Bottom of the lowest band, from local energies, in a centred rectangular lattice with plane group cm

A particle in the infinite continuum has H = −∇² + V, where

V = C₁ − 0.4 C₂
C₁ = cos x sin y
C₂ = sin 2y

The coordinates are the phases bᵢ·r of the conventional cell's reciprocal basis, so ∇² = ∂x² + 1.5∂y², with energies in units of ħ²b₁²/2m. Reciprocal vectors G = (h, j) have integer entries with h + j even, and |G|² = h² + 1.5j². Bound the least energy E₀, which is measured from V's mean.

Bounds and percentage ranges are rounded outwards (lower limits down, upper ones up). Percentages come from the printed numbers.

Term by term V ≥ −(1×1 + 0.4×1) = −1.4, and subdividing the cell proves V ≥ v = −1.22. To improve on E₀ ≥ −1.22, write H = (∇ + ∇S)†·(∇ + ∇S) + ε, with S real and periodic. Here ε = V + ∇²S − |∇S|² is the local energy of exp(−S). The first term is nonnegative and annihilates exp(−S), so min ε ≤ E₀ ≤ max ε (Barta).

Build S from C₁ and C₂. Each symmetrized wave C below has −∇²C = tC, so its coefficient in ∇Cᵢ·∇Cⱼ is that in CᵢCⱼ times (tᵢ + tⱼ − t)/2.

wave | t | size at most
C₁ | 2.5 | 1
C₂ | 6 | 1
C₃ = cos x cos y | 2.5 | 1
C₄ = cos 2x | 4 | 1
C₅ = cos 2y | 6 | 1
C₆ = cos 2x cos 2y | 10 | 1
C₇ = cos x cos 3y | 14.5 | 1
C₈ = cos 4y | 24 | 1

C₁² = 1/4 + (1/4) C₄ − (1/4) C₅ − (1/4) C₆, so |∇C₁|² = 5/8 + (1/8) C₄ + (1/8) C₅ + (5/8) C₆
C₁C₂ = (1/2) C₃ − (1/2) C₇, so ∇C₁·∇C₂ = (3/2) C₃ + (3/2) C₇
C₂² = 1/2 − (1/2) C₈, so |∇C₂|² = 3 + 3 C₈

For S = s₁C₁ + s₂C₂, ε has mean −0.625 s₁² − 3 s₂², and its terms include C₁ times 1 − 2.5 s₁ and C₂ times −0.4 − 6 s₂.

The coefficients 0.4 and −1/15 would make ∇²S cancel V. Tuned for a term-by-term estimate, S = 0.4 C₁ − 0.066 C₂ gives
ε = −0.113068 − 0.004 C₂ + 0.0792 C₃ − 0.02 C₄ − 0.02 C₅ − 0.1 C₆ + 0.0792 C₇ − 0.013068 C₈.
The waves add up to at most 0.3155 in size, so E₀ ≥ −0.429.

Tuned for the true minimum, S = 0.3 C₁ − 0.067 C₂ gives
ε = −0.069717 + 0.25 C₁ + 0.002 C₂ + 0.0603 C₃ − 0.01125 C₄ − 0.01125 C₅ − 0.05625 C₆ + 0.0603 C₇ − 0.013467 C₈.
At (0, π), ε ≈ −0.283, and subdivision proves −0.311 ≤ ε ≤ 0.24 everywhere.

Since min ε is concave in S, it can be maximized numerically, and then proved by subdivision. The listed waves join S in order of their terms' sizes in the last ε above. The shortfall is measured from the upper end of −0.11236 ≤ E₀ ≤ −0.11235, which Ritz's method and a Schur complement give in 464 fully symmetric functions (the ground state is positive, so it has that symmetry).

waves in S | rounded coefficients of C₁, C₂ | E₀ ≥ | relative shortfall | time
C₁ and C₂ | 0.29, −0.066 | −0.310 | 176% | 26 ms
+ C₃, C₇ | 0.34, −0.053 | −0.211 | 88% | 31 ms
+ C₄, C₅, C₆, C₈ | 0.39, −0.065 | −0.136 | 21% | 59 ms
+ 8 more from the previous row's ε | 0.39, −0.064 | −0.127 | 13% | 83 ms
+ 16 more from the previous row's ε | 0.39, −0.064 | −0.1215 | 8.1% | 0.3 s

Add one wave to C₁ and C₂ and optimize again. C₃ with a rounded coefficient of 0.050 gives E₀ ≥ −0.213 (removing 49% of the shortfall), C₄ with −0.018 gives −0.255 (28%), C₅ with −0.013 gives −0.260 (25%), C₆ with −0.013 gives −0.235 (38%), C₇ with 0.0085 gives −0.234 (38%) and C₈ with −0.0036 gives −0.285 (13%).

Second-order perturbation theory gives −1²×(1/4)/2.5 − 0.4²×(1/2)/6 ≈ −0.11333, which is provably too low, by 0.86% to 0.88% of |E₀|.